The curvature of the energy in N for hard-core bosons on a graph of five sites and five bonds

The bonds ⟨ij⟩ are 1–2, 1–3, 2–4, 3–4, 4–5. N bosons, at most one to a site, have H = Σ [V nᵢnⱼ − t(bᵢ†bⱼ + bⱼ†bᵢ)]. With E(N) the lowest eigenvalue, is G = E(N + 1) + E(N − 1) − 2E(N) positive?
  (a) N = 3; t = 2 on 4–5 and 1 elsewhere; V = 3 on 2–4, 3–4 and −1 elsewhere
  (b) N = 3; t = 1; V = 2

Bounds are rounded outwards (lower ones down, upper ones up). Percentages come from the rounded numbers as printed.

(a) Take N = 2. No off-diagonal element is positive, so by Perron–Frobenius some ground state is nonnegative and has every symmetry. Up to the site permutation (2 3), the amplitudes (with their weights) are ψ₁ on 11000 (2), ψ₂ on 10010 (1), ψ₃ on 10001 (1), ψ₄ on 01100 (1), ψ₅ on 01010 (2), ψ₆ on 01001 (2), ψ₇ on 00011 (1). The weight w counts the configurations that share an amplitude. H is symmetric for the squared norm Σ wψ², and ⟨H⟩ = Σ wψ(Hψ)/Σ wψ². On the amplitudes, H acts as
  (Hψ)₁ = −ψ₁ − ψ₂ − ψ₄
  (Hψ)₂ = −2ψ₁ − 2ψ₃ − 2ψ₅
  (Hψ)₃ = −2ψ₂ − 2ψ₆
  (Hψ)₄ = −2ψ₁ − 2ψ₅
  (Hψ)₅ = −ψ₂ − ψ₄ + 3ψ₅ − 2ψ₆
  (Hψ)₆ = −ψ₃ − 2ψ₅ − ψ₇
  (Hψ)₇ = −2ψ₆ − ψ₇
For any positive ψ, the lowest level is a weighted average of the entry-by-entry ratios Hψ/ψ, as the overlap of ψ with that nonnegative ground state shows. So the least ratio is a lower bound (Barta), while ⟨H⟩ is an upper bound. ψ = (17, 30, 26, 16, 12, 17, 13) gives Hψ = (−63, −110, −94, −58, −44, −63, −47), with ratios of about −3.71, −3.67, −3.62, −3.625, −3.67, −3.71, −3.62. The least gives E(2) ≥ −63/17 ≥ −3.7059, and ⟨H⟩ = (−2142 − 3300 − 2444 − 928 − 1056 − 2142 − 611)/(578 + 900 + 676 + 256 + 288 + 578 + 169) = −971/265 ≤ −3.6641.

Take N = 3. The amplitudes (with their weights) are ψ₁ on 11100 (1), ψ₂ on 11010 (2), ψ₃ on 11001 (2), ψ₄ on 10011 (1), ψ₅ on 01110 (1), ψ₆ on 01101 (1), ψ₇ on 01011 (2). Now
  (Hψ)₁ = −2ψ₁ − 2ψ₂
  (Hψ)₂ = −ψ₁ + 2ψ₂ − 2ψ₃ − ψ₅
  (Hψ)₃ = −2ψ₂ − ψ₃ − ψ₄ − ψ₆
  (Hψ)₄ = −2ψ₃ − ψ₄ − 2ψ₇
  (Hψ)₅ = −2ψ₂ + 6ψ₅ − 2ψ₆
  (Hψ)₆ = −2ψ₃ − 2ψ₅ − 2ψ₇
  (Hψ)₇ = −ψ₄ − ψ₆ + 2ψ₇
ψ = (18, 16, 32, 30, 9, 27, 10) gives Hψ = (−68, −59, −121, −114, −32, −102, −37), with ratios of about −3.78, −3.69, −3.78, −3.8, −3.56, −3.78, −3.7. The least gives E(3) ≥ −19/5 = −3.8, and ⟨H⟩ = (−1224 − 1888 − 7744 − 3420 − 288 − 2754 − 740)/(324 + 512 + 2048 + 900 + 81 + 729 + 200) = −9029/2397 ≤ −3.7667.

Take N = 4. The amplitudes (with their weights) are ψ₁ on 11110 (1), ψ₂ on 11101 (1), ψ₃ on 11011 (2), ψ₄ on 01111 (1). Now
  (Hψ)₁ = 4ψ₁ − 2ψ₂
  (Hψ)₂ = −2ψ₁ − 2ψ₂ − 2ψ₃
  (Hψ)₃ = −ψ₂ + ψ₃ − ψ₄
  (Hψ)₄ = −2ψ₃ + 5ψ₄
ψ = (11, 38, 10, 3) gives Hψ = (−32, −118, −31, −5), with ratios of about −2.91, −3.11, −3.1, −1.67. The least gives E(4) ≥ −59/19 ≥ −3.1053, and ⟨H⟩ = (−352 − 4484 − 620 − 15)/(121 + 1444 + 200 + 9) = −5471/1774 ≤ −3.0839.

Hence G ≥ −3.1053 − 3.7059 − 2·(−3.7667) = 0.7222 and G ≤ −3.0839 − 3.6641 − 2·(−3.8) = 0.852, a range of 17% of the uncertified numerical value 0.784. So G > 0, and at any chemical potential μ strictly between −0.0608 and 0.6614, E − μN is lower at N = 3 than at 2 or 4.

(b) Take N = 2. Up to the site permutation (2 3), the amplitudes (with their weights) are ψ₁ on 11000 (2), ψ₂ on 10010 (1), ψ₃ on 10001 (1), ψ₄ on 01100 (1), ψ₅ on 01010 (2), ψ₆ on 01001 (2), ψ₇ on 00011 (1). Now
  (Hψ)₁ = 2ψ₁ − ψ₂ − ψ₄
  (Hψ)₂ = −2ψ₁ − ψ₃ − 2ψ₅
  (Hψ)₃ = −ψ₂ − 2ψ₆
  (Hψ)₄ = −2ψ₁ − 2ψ₅
  (Hψ)₅ = −ψ₂ − ψ₄ + 2ψ₅ − ψ₆
  (Hψ)₆ = −ψ₃ − ψ₅ − ψ₇
  (Hψ)₇ = −2ψ₆ + 2ψ₇
ψ = (13, 36, 32, 24, 18, 23, 10) gives Hψ = (−34, −94, −82, −62, −47, −60, −26), with ratios of about −2.62, −2.61, −2.56, −2.58, −2.61, −2.61, −2.6. The least gives E(2) ≥ −34/13 ≥ −2.6154, and ⟨H⟩ = (−884 − 3384 − 2624 − 1488 − 1692 − 2760 − 260)/(338 + 1296 + 1024 + 576 + 648 + 1058 + 100) = −1091/420 ≤ −2.5976.

Take N = 3. The amplitudes (with their weights) are ψ₁ on 11100 (1), ψ₂ on 11010 (2), ψ₃ on 11001 (2), ψ₄ on 10011 (1), ψ₅ on 01110 (1), ψ₆ on 01101 (1), ψ₇ on 01011 (2). Now
  (Hψ)₁ = 4ψ₁ − 2ψ₂
  (Hψ)₂ = −ψ₁ + 4ψ₂ − ψ₃ − ψ₅
  (Hψ)₃ = −ψ₂ + 2ψ₃ − ψ₄ − ψ₆
  (Hψ)₄ = −2ψ₃ + 2ψ₄ − 2ψ₇
  (Hψ)₅ = −2ψ₂ + 4ψ₅ − ψ₆
  (Hψ)₆ = −2ψ₃ − ψ₅ − 2ψ₇
  (Hψ)₇ = −ψ₄ − ψ₆ + 4ψ₇
ψ = (2, 5, 17, 15, 9, 40, 10) gives Hψ = (−2, −8, −26, −24, −14, −63, −15), with ratios of about −1, −1.6, −1.53, −1.6, −1.56, −1.575, −1.5. The least gives E(3) ≥ −8/5 = −1.6, and ⟨H⟩ = (−4 − 80 − 884 − 360 − 126 − 2520 − 300)/(4 + 50 + 578 + 225 + 81 + 1600 + 200) = −2137/1369 ≤ −1.5609.

Take N = 4. The amplitudes (with their weights) are ψ₁ on 11110 (1), ψ₂ on 11101 (1), ψ₃ on 11011 (2), ψ₄ on 01111 (1). Now
  (Hψ)₁ = 8ψ₁ − ψ₂
  (Hψ)₂ = −ψ₁ + 4ψ₂ − 2ψ₃
  (Hψ)₃ = −ψ₂ + 6ψ₃ − ψ₄
  (Hψ)₄ = −2ψ₃ + 6ψ₄
ψ = (7, 35, 15, 10) gives Hψ = (21, 103, 45, 30), with ratios of about 3, 2.94, 3, 3. The least gives E(4) ≥ 103/35 ≥ 2.9428, and ⟨H⟩ = (147 + 3605 + 1350 + 300)/(49 + 1225 + 450 + 100) = 2701/912 ≤ 2.9617.

Hence G ≥ 2.9428 − 2.6154 − 2·(−1.5609) = 3.4492 and G ≤ 2.9617 − 2.5976 − 2·(−1.6) = 3.5641, a range of 3.3% of the numerical value 3.486. So G > 0, and at any chemical potential μ strictly between 1.0545 and 4.5037, E − μN is lower at N = 3 than at 2 or 4.